Boundary terms in a cluster bound for the Hubbard model on the star lattice at n = 5/4

Spin-½ electrons move on an infinite two-dimensional lattice with sites A, B, C, D, E and F in each cell. Each cell's bonds, with the far end's cell offset in brackets, are of two types:
  α (in triangles): A–B, A–C, B–C, D–E, D–F, E–F
  β (between triangles): A–D, E–B(1,0), F–C(0,1)
Each site has three bonds.

  H = −Σ_bonds t T_ij + Σ_sites U d_i,

with T_ij = Σ_σ (c†_iσ c_jσ + h.c.), n_i = n_i↑ + n_i↓ and d_i = n_i↑ n_i↓. Here t = 1 and U = 2. There are n = 5/4 electrons per site, or 15/2 per cell, and e is the ground-state energy per site.

Take the cluster A00 B00 C00 D00 E00 F00, with sites numbered 1 to 6 in that order. Sites are named by position, so B10 is site B of cell (1,0). Which equalities between the means of equivalent operators raise its lower bound on e most, starting from equal weights?

Bounds are rounded outwards (lower ones down, upper ones up). Gaps and percentages come from the printed numbers.

Averaging a ground state over the lattice's symmetries keeps its energy and gives equivalent terms equal means. All sites are equivalent. So if a cluster operator h has the same total coefficient, for each type of term, as one cell of H − μ Σ n_i, then 6e − 7.5μ = ⟨h⟩, which is at least the lowest level λ of h over all sectors of particle number and Sᶻ. Each bound has its own best μ, and a cluster's means refer to a mixture of the lowest states of h with the right density. The cluster has the bonds α 12 13 23 45 46 56, β 14. Equal weights give
  h = −(T_12 + T_13 + T_23 + T_45 + T_46 + T_56) − 3 T_14 + 2(d_1 + d_2 + d_3 + d_4 + d_5 + d_6) − μ[(n_1 + n_2 + n_3 + n_4 + n_5 + n_6)],
and e ≥ −0.8600 at μ ≈ 2.16. The largest sector has 400 states. Some of the means that should agree are (uncertified)
  d_1 0.272, d_2 0.370;
  T_12 0.427, T_23 1.093;
  n_1 1.102, n_2 1.324.

Upper bounds come from trial states. Uncorrelated sites, filled at random so as to minimize just the on-site terms, have energy 0.5. A Hartree–Fock state with no appreciable local spins and about equal densities on all sites gives e ≤ −0.5396. Separate strips holding 17/18 of the bonds, in matrix-product states of bond dimension 120, give e ≤ −0.5282. A gap is the distance from a lower bound to −0.5396, relative to the energy 0.5 + 0.5396 = 1.0396 gained over the uncorrelated sites.

If operators O₁ and O₂ are equivalent in the lattice, a multiple of O₁ − O₂ may be added to h, and the best one forces ⟨O₁⟩ = ⟨O₂⟩. Below, operators are averaged over the permutations generated by (5 6), (2 3) and (1 4)(2 5)(3 6). We write S_i for the spin at i, P_ij = c†_i↑ c†_i↓ c_j↓ c_j↑ + h.c., X_ij = Σ_σ (c†_iσ c_jσ + h.c.) n_i,−σ, Y_ij = Σ_σ (c†_iσ c_jσ + h.c.)(n_i,−σ − n_j,−σ)² and R_kij = c†_k↑ c†_k↓ (c_i↓ c_j↑ + c_j↓ c_i↑) + h.c. For the five types of operator whose means disagree most, among simple ones on up to three orbitals, imposing just the most violated relation gives
  n_1 T_23 − n_2 T_13, with mean 0.723: e ≥ −0.8070;
  T_23 − T_12, with mean 0.666: e ≥ −0.7986;
  X_23 − X_12, with mean 0.617: e ≥ −0.7517;
  n_2 − n_1, with mean 0.222: e ≥ −0.7991;
  d_1 T_23 − d_2 T_13, with mean 0.221: e ≥ −0.7960.
Each step below makes such trials and keeps the best, reoptimizing all coefficients. An arrow is a translation, and ~ another symmetry.
step | O₁ | O₂ | their sites | ⟨O₁⟩, ⟨O₂⟩ before | both after | lower bound | its rise as a share of the starting gap
1 | X_23 | X_12 | B00 C00 ~ A00 B00 | 0.871, 0.254 | 0.366 | −0.7517 | 34%
2 | n_2 n_3 | n_1 n_2 | B00 C00 ~ A00 B00 | 1.713, 1.433 | 1.501 | −0.7288 | 7.1%
3 | n_2 d_1 | n_2 d_3 | B00 A00 ~ B00 C00 | 0.405, 0.331 | 0.401 | −0.7203 | 2.7%
4 | Y_23 | Y_12 | B00 C00 ~ A00 B00 | 0.634, 0.281 | 0.335 | −0.6965 | 7.4%
5 | S_1·S_2 | S_2·S_3 | A00 B00 ~ B00 C00 | −0.049, −0.136 | −0.050 | −0.6937 | 0.9%
6 | R_213 | R_123 | B00 A00 C00 ~ A00 B00 C00 | 0.114, 0.074 | 0.086 | −0.6922 | 0.5%
7 | n_2 T_13 | n_1 T_23 | B00 A00 C00 ~ A00 B00 C00 | 0.767, 0.696 | 0.733 | −0.6904 | 0.6%
8 | P_23 | P_12 | B00 C00 ~ A00 B00 | 0.054, 0.038 | 0.039 | −0.6897 | 0.2%
9 | d_1 T_23 | d_2 T_13 | A00 B00 C00 ~ B00 A00 C00 | 0.144, 0.129 | 0.141 | −0.6886 | 0.3%
10 | X_23 | X_21 | B00 C00 ~ B00 A00 | 0.483, 0.456 | 0.475 | −0.6866 | 0.6%
11 | n_2 | n_1 | B00 ~ A00 | 1.253, 1.244 | 1.250 | −0.6858 | 0.2%
12 | d_2 d_3 | d_1 d_2 | B00 C00 ~ A00 B00 | 0.086, 0.081 | 0.082 | −0.6845 | 0.4%

Steps 1, 2, 3, 4, 5, 6, 7, 8, 9, 10 and 12 bring in operators that h did not contain. Rounded to three decimals, the final certificate, at μ = 2.228, adds to h
  −0.268(X_23 − X_12) + 2.55(n_2 n_3 − n_1 n_2) + 5.417(n_2 d_1 − n_2 d_3) − 0.013(Y_23 − Y_12) + 1.064(S_1·S_2 − S_2·S_3) + 1.071(R_213 − R_123) + 0.367(n_2 T_13 − n_1 T_23) + 1.416(P_23 − P_12) + 1.202(d_1 T_23 − d_2 T_13) + 1.365(X_23 − X_21) + 2.996(n_2 − n_1) + 2.893(d_2 d_3 − d_1 d_2).
With 0, 1, 2, … electrons the lowest levels are about 0.00, −7.15, −13.69, −17.10, −20.08, −20.797, −20.814, −20.817, −20.817, −20.813, −20.779, −18.38, −14.74. The proved minimum gives e ≥ [−20.8173 + 2.228 × 7.5]/6 ≥ −0.6846. A separate certificate, not shown, has less rounded coefficients, and its own minimum over all particle numbers gives −0.6845.

Optimizing the weights of H's terms imposes 3 relations and gives −0.6892. Whole families, with S_ij = ½ c†_i σ c_j + h.c. (σ being the Pauli matrices), add to that:
family | more relations | lower bound | share of that gap closed
+ n_i d_j | 2 | −0.6885 | 0.5%
+ X_ij | 2 | −0.6885 | 0.5%
+ P_ij | 1 | −0.6886 | 0.4%
+ n_i n_j | 1 | −0.6888 | 0.3%
+ Y_ij | 1 | −0.6888 | 0.3%
+ R_kij | 1 | −0.6888 | 0.3%
+ d_i d_j | 1 | −0.6889 | 0.2%
+ S_i·S_j | 1 | −0.6890 | 0.1%
+ n_k S_i·S_j | 1 | −0.6890 | 0.1%
+ d_k S_i·S_j | 1 | −0.6891 | 0.1%
+ d_k T_ij | 1 | −0.6891 | 0.1%
+ the families on up to two orbitals together | 9 | −0.6872 | 1.3%
+ the families on up to three orbitals together | 15 | −0.6826 | 4.4%
The first eight families' largest mismatches at the optimized weights are n_1 d_2 0.377 against n_2 d_3 0.305; X_23 0.595 against X_21 0.448; P_12 0.041 against P_23 −0.005; n_1 n_2 1.503 against n_2 n_3 1.427; Y_12 0.333 against Y_23 0.173; R_213 0.110 against R_123 0.082; d_1 d_2 0.081 against d_2 d_3 0.019; S_2·S_3 0.026 against S_1·S_2 −0.046.
The families S_k·S_ij and n_k T_ij, with two relations in all, gain next to nothing alone and have no row. The last row took 0.5 s from a warm start, and the twelve chosen relations reach 99% of its gain over their starting point.

The gap 0.1430 of the best bound splits among the terms of H by the difference of their uncertified means:
term | coefficient per site | mean in the bound | in the best trial state | part of the gap
d_i | 2 | 0.3402 | 0.3906 | 0.101
T_ij on α bonds | −1 | 0.6861 | 0.6848 | 0.001
T_ij on β bonds | −0.5 | 1.3537 | 1.2722 | 0.041

Result: −0.6826 ≤ e ≤ −0.5396, a gap of 14%. The lower bound comes from adding the families on up to three orbitals together, by a separate certificate that is not shown.